Klein–Gordon levels of a spinless particle in the sech well, from both sides

In the continuum in two dimensions (ħ = c = 1, unit mass), (E − V)²ψ = (1 − ∇²)ψ with V = −1.2 sech(0.4r). Bound the lowest positive E for m = 0, |m| = 1 and |m| = 2. Errors are relative to the binding energy 1 − E.

Bounds are rounded outwards (lower ones down, upper ones up). Errors come from the printed numbers.

In each sector, and for any φ(r), completing a square gives 1 − ∇² ≥ M = 1 + φ′ + (2|m| + 1)φ/r − φ². A solution needs (E − V)² ≥ M somewhere, and V ≤ 0, so E ≥ inf L with L = V + √M. From above, a trial energy E < 1 is at or above the level once ⟨(E − V)²⟩ ≥ 1 + ⟨p²⟩ in some state, so any reduced radial function u gives E ≤ ⟨V⟩ + √(1 + ⟨p²⟩ − ⟨V²⟩ + ⟨V⟩²). From a simple start, and with coefficients from convex optimization, each step adds the term that does best and can be rounded and proved in interval arithmetic, with near ties going to the shorter formula. A few of the others, picked by rank, are compared with it, using unrounded and uncertified optima. The tables give L at a few radii, the lower bound's error, and the time to round and prove it. Errors are measured from the middle of a validated node count's interval.

Take m = 0.
1. With φ = 0.03 + 9.5r/(25 + r²), M = 0.03/r + 0.9991 + 19/(25 + r²) − 0.57r/(25 + r²) − 109.25r²/(25 + r²)² and L ≥ 0.1447, tightest at r ≈ 0.82.
2. Adding r/√(4 + r²) removes 85% of the error. That gain would be 99% as large with r/(4 + r²) and 37% with r/(0.04 + r²). The constant drops out. With φ = 8r/(25 + r²) + 0.1925r/√(4 + r²), M = 1 + 0.385/√(4 + r²) − 0.03705625r²/(4 + r²) + 16/(25 + r²) − 0.1925r²/(4 + r²)^(3/2) − 3.08r²/((25 + r²)√(4 + r²)) − 80r²/(25 + r²)² and L ≥ 0.1515, tightest at r ≈ 1.1 and 3.7.
3. Adding r/√(1 + r²) removes 55% of the error. That gain would be 88% as large with r/(1 + r²) and under 1% with e^(−r). With φ = 7.5r/(25 + r²) + 0.2675r/√(4 + r²) − 0.0196r/√(1 + r²), φ′ + φ/r = 375/(25 + r²)² + 0.2675(8 + r²)/(4 + r²)^(3/2) − 0.0196(2 + r²)/(1 + r²)^(3/2) and L ≥ 0.15214, tightest at r ≈ 0, 1.4 and 3.5.
4. Adding r/(1 + r²) removes 62% of the error. That gain would be 65% as large with r e^(−0.5r) and 29% with e^(−0.2r). With φ = 7r/(25 + r²) + 0.43r/√(4 + r²) − 0.1327r/√(1 + r²) + 0.0528r/(1 + r²), φ′ + φ/r = 350/(25 + r²)² + 0.43(8 + r²)/(4 + r²)^(3/2) − 0.1327(2 + r²)/(1 + r²)^(3/2) + 0.1056/(1 + r²)² and L ≥ 0.15246, tightest at r ≈ 0.52 and 1.6.
A node count gives 0.1526600 < E < 0.1526601.
step | L(0.2) | L(0.61) | L(1.3) | L(2.2) | L(4) | error | time
1 | 0.1809 | 0.1465 | 0.1487 | 0.1574 | 0.1464 | 0.94% | 60 ms
2 | 0.1535 | 0.1524 | 0.1517 | 0.1542 | 0.1525 | 0.14% | 0.1 s
3 | 0.15231 | 0.15281 | 0.15218 | 0.15313 | 0.15379 | 0.061% | 0.2 s
4 | 0.15272 | 0.15249 | 0.15253 | 0.15271 | 0.15496 | 0.024% | 0.3 s
u = √r e^(−0.57r) has ⟨p²⟩ = 0.3249, ⟨V⟩ ≈ −0.9418 and ⟨V²⟩ ≈ 0.9448, so the root is about 1.1256 and E ≤ 0.184 (3.7%). u = √r e^(−1.24√(r² + 9)) has ⟨p²⟩ ≈ 0.3285920, ⟨V⟩ ≈ −0.9863791 and ⟨V²⟩ ≈ 1.0040757, so the root is about 1.1390610 and E ≤ 0.152682 (0.0026%). The Schrödinger level, near 0.1777 with its rest mass, is too high by about 3.0%.

Take |m| = 1.
1. With φ = 0.8, M = 2.4/r + 0.36 and L ≥ 0.351, tightest at r ≈ 2.0.
2. Adding r/(25 + r²) removes 96% of the error. That gain would be 94% as large with r e^(−0.2r). With φ = 0.06 + 9.45r/(25 + r²), M = 0.18/r + 0.9964 + 37.8/(25 + r²) − 1.134r/(25 + r²) − 108.2025r²/(25 + r²)² and L ≥ 0.4414, tightest at r ≈ 1.5 and 4.0.
3. Adding r e^(−2r) removes 72% of the error. That gain would be 98% as large with r/√(4 + r²). With φ = 0.11 + 8.855r/(25 + r²) − 0.31r e^(−2r), M = 0.33/r + 0.9879 + 35.42/(25 + r²) − 1.9481r/(25 + r²) − 96.121025r²/(25 + r²)² − 1.24e^(−2r) + 0.6882r e^(−2r) + 5.4901r²e^(−2r)/(25 + r²) − 0.0961r²e^(−4r) and L ≥ 0.44399, tightest at r ≈ 0.93, 1.8 and 3.2.
A node count gives 0.4449858 < E < 0.4449859.
step | L(0.6) | L(1.3) | L(2.1) | L(3.2) | L(5) | error | time
1 | 0.922 | 0.431 | 0.353 | 0.434 | 0.598 | 17% | 20 ms
2 | 0.4768 | 0.4422 | 0.4438 | 0.4437 | 0.4511 | 0.65% | 60 ms
3 | 0.44803 | 0.44417 | 0.44406 | 0.44403 | 0.4598 | 0.18% | 0.2 s
u = r^(3/2) e^(−0.76r) has ⟨p²⟩ = 0.5776, ⟨V⟩ ≈ −0.7674 and ⟨V²⟩ ≈ 0.6534, so the root is about 1.2301 and E ≤ 0.463 (3.2%). u = r^(3/2) e^(−1.15√(r² + 6.25)) has ⟨p²⟩ ≈ 0.5993734, ⟨V⟩ ≈ −0.8017227 and ⟨V²⟩ ≈ 0.6876981, so the root is about 1.2467697 and E ≤ 0.445047 (0.011%).

Take |m| = 2.
1. With φ = 0.78, M = 3.9/r + 0.3916 and L ≥ 0.618, tightest at r ≈ 2.4.
2. Adding r/(25 + r²) removes 96% of the error. That gain would be 99% as large with r e^(−0.2r). With φ = 0.09 + 9.014r/(25 + r²), M = 0.45/r + 0.9919 + 54.084/(25 + r²) − 1.62252r/(25 + r²) − 99.280196r²/(25 + r²)² and L ≥ 0.6831, tightest at r ≈ 2.0 and 4.3.
3. Adding r/√(4 + r²) removes 56% of the error. That gain would be 91% as large with r/(0.25 + r²). The constant drops out. With φ = 7r/(25 + r²) + 0.322r/√(4 + r²), M = 1 + 1.932/√(4 + r²) − 0.103684r²/(4 + r²) + 42/(25 + r²) − 0.322r²/(4 + r²)^(3/2) − 4.508r²/((25 + r²)√(4 + r²)) − 63r²/(25 + r²)² and L ≥ 0.6845, tightest at r ≈ 2.3 and 4.2.
A node count gives 0.685590 < E < 0.685591.
step | L(1) | L(2) | L(3) | L(4.2) | L(6) | error | time
1 | 0.962 | 0.633 | 0.638 | 0.717 | 0.805 | 21% | 30 ms
2 | 0.7101 | 0.6832 | 0.6850 | 0.6832 | 0.6970 | 0.79% | 60 ms
3 | 0.6953 | 0.6849 | 0.6849 | 0.6845 | 0.6922 | 0.35% | 0.1 s
u = r^(5/2) e^(−0.86r) has ⟨p²⟩ = 0.7396, ⟨V⟩ ≈ −0.60234 and ⟨V²⟩ ≈ 0.42292, so the root is about 1.29595 and E ≤ 0.6937 (2.6%). u = r^3.4 e^(−1.18r) has ⟨p²⟩ ≈ 0.769633, ⟨V⟩ ≈ −0.626390 and ⟨V²⟩ ≈ 0.440081, so the root is about 1.312218 and E ≤ 0.68583 (0.076%).

Without the node counts, the best bounds above put the steps from one of these levels to the next between 0.2913 and 0.2926, and between 0.2394 and 0.2419.